Pairing of 20 active electrons in Hückel levels of a truncated icosahedron: quasi-spin bounds

Above a frozen core, the model keeps four levels (h_u, t_1u, t_1g, h_g) at ε = 0, 0.76, 1, 1.92 (in model units), with room for Ω = 5, 3, 3, 5 time-reversed pairs. All 20 electrons are paired (seniority 0). With p_j pairs in level j, and S₊ = Σ S_j₊ creating a pair in any state,
H = 1.52 p₂ + 2 p₃ + 3.84 p₄ − G S₊S₋, G = 0.1.
Bound the lowest energy E in this sector.

Bounds are rounded outwards (lower ones down, upper ones up), and the terms that go into them to the safe side. Gaps come from the printed numbers, unless stated otherwise.

The levels are quasi-spins 5/2, 3/2, 3/2, 5/2, with S_j₊S_j₋ = p_j(Ω_j − p_j + 1). The Fermi sea p = (5, 3, 2, 0) gives E ≤ 8.56 − 0.1·(5·1 + 3·1 + 2·2) = 7.36. The total quasi-spin is ≤ 8, so its Casimir gives S₊S₋ ≤ 10·7 = 70 and E ≥ 8.56 − 0.1·70 = 1.56. The state φ that attains 70 fills each level to 5/8, and has energy (5/8)·29.76 − 7 ≤ 11.600.

Schur complement. The state φ draws 10 of 16 places without replacement, so its energy variance is (10·6/15)·[92.6592/16 − (29.76/16)²] ≤ 9.3264. Orthogonal to φ the quasi-spin is ≤ 7, so S₊S₋ ≤ 9·6 and H ≥ 8.56 − 0.1·54 = 3.16. The lower root of (11.6 − E)(3.16 − E) = 9.3264 gives E ≥ 2.170.

Two-level pieces. Write H as a sum of three pieces, each with one step of the spectrum and a share of G, so that E is at least the sum of their minima. With q pairs above level k, a piece is tridiagonal in q, for two quasi-spins that Perron–Frobenius makes maximal.
k | piece | quasi-spins | q | lowest ≥
1 | 1.52 q − 0.005 S₊S₋ | 5/2, 11/2 | 5 to 10 | 7.3970
2 | 0.48 q − 0.018 S₊S₋ | 4, 4 | 2 to 8 | 0.4181
3 | 1.84 q − 0.077 S₊S₋ | 11/2, 5/2 | 0 to 5 | −2.1490
Piece 1 has diagonal (7.4, 8.9, 10.42, 11.96, 13.52, 15.1) and off-diagonal −0.005·(√180, √280, √288, √216, 10). Shifted by −7.3970, its pivots are 0.00300, 0.00300, 0.690, 4.55, 6.12, 7.7 > 0.
Piece 2 has diagonal (0.564, 0.864, 1.236, 1.68, 2.196, 2.784, 3.444) and off-diagonal −0.018·(12, √280, √360, √360, √280, 12). Shifted by −0.4181, its pivots are 0.146, 0.126, 0.0986, 0.0787, 0.296, 2.06, 3.0 > 0.
Piece 3 has diagonal (−1.54, −0.624, 0.6, 2.132, 3.972, 6.12) and off-diagonal −0.077·(10, √216, √288, √280, √180). Shifted by 2.1490, its pivots are 0.609, 0.551, 0.427, 0.278, 0.153, 1.3 > 0.
Summing all three, E ≥ 5.666.

Cauchy–Schwarz. Here the hole ordering S₊S₋ = S₋S₊ + 4 does better. With weights w = 0.16, 0.19, 0.25, 0.4 of sum 1, S₋S₊ ≤ Σ S_j₋S_j₊/w_j, so H ≥ Σ f_j(p_j) − 0.4 with convex f_j:
f₁ = −(0.1/0.16)(p + 1)(5 − p), increments −1.875, −0.625, 0.625, 1.875, 3.125
f₂ = 1.52 p − (0.1/0.19)(p + 1)(3 − p), increments 0.994, 2.046, 3.099
f₃ = 2 p − (0.1/0.25)(p + 1)(3 − p), increments 1.600, 2.400, 3.200
f₄ = 3.84 p − (0.1/0.4)(p + 1)(5 − p), increments 3.090, 3.590, 4.090, 4.590, 5.090
The 10 smallest increments end at 3.099 (next: 3.125) and give p = (4, 3, 2, 1), so E ≥ −3.125 + 4.56 + 2.8 + 1.84 − 0.4 ≥ 5.675.

Barta. No off-diagonal element of H is positive, so E is at least the least local energy Hψ/ψ of any ψ > 0. With the amplitude Π x_j^p_j on each placement of the 10 pairs, Hψ/ψ = Σ 2ε_j p_j − G[10 + (Σ p_j/x_j)(Σ (Ω_j − p_j) x_j)]. For x = 1, 0.701, 0.536, 0.175, the five lowest of the 62 fillings p and the highest are
(5, 3, 2, 0): 8.56 − 0.1·(10 + 13.011·1.411) ≥ 5.724
(5, 0, 0, 5): 19.2 − 0.1·(10 + 33.5715·3.711) ≥ 5.741
(2, 0, 3, 5): 25.2 − 0.1·(10 + 36.1685·5.103) ≥ 5.743
(4, 0, 1, 5): 21.2 − 0.1·(10 + 34.4372·4.175) ≥ 5.822
(3, 0, 2, 5): 23.2 − 0.1·(10 + 35.3028·4.639) ≥ 5.823
(2, 3, 3, 2): 18.24 − 0.1·(10 + 23.3052·3.525) ≥ 9.024
So E ≥ 5.724.

The projected BCS state (S₁₊ + 0.48 S₂₊ + 0.33 S₃₊ + 0.074 S₄₊)¹⁰|0⟩/10! has a squared norm of about 0.00115, the t¹⁰ coefficient of (1 + t)⁵ (1 + 0.2304 t)³ (1 + 0.1089 t)³ (1 + 0.005476 t)⁵. It has ⟨p⟩ ≈ 4.83, 2.58, 2.18, 0.415 and, from unrounded values, Σ 2ε_j⟨p_j⟩ ≤ 9.86719 and ⟨S₊S₋⟩ ≥ 33.72535, so E ≤ 9.86719 − 0.1·33.72535 ≤ 6.4947. Barta's least and greatest local energies Hψ/ψ for a converged ψ > 0 (62 components, 20 ms) give 6.4738 ≤ E ≤ 6.4739, with ⟨p⟩ ≈ 4.83, 2.60, 2.16, 0.412. That upper bound is a gain of 0.8861 on the sea, of which this projected state misses 2.3%.

The column G = 0.1 gives the gap from each lower bound above to 6.4739, as a share of that gain. The other two use their own gains, and retuned, unrounded bounds.
method | G = 0.025 | G = 0.1 | G = 0.4 | time
Casimir | 3836% | 555% | 59% | <1 ms
Schur | 5156% | 486% | 27% | <1 ms
two-level pieces | 549% | 91% | 3.7% | 40 ms
Cauchy–Schwarz | 638% | 90% | 43% | 30 ms
Barta | 305% | 85% | 4.0% | 40 ms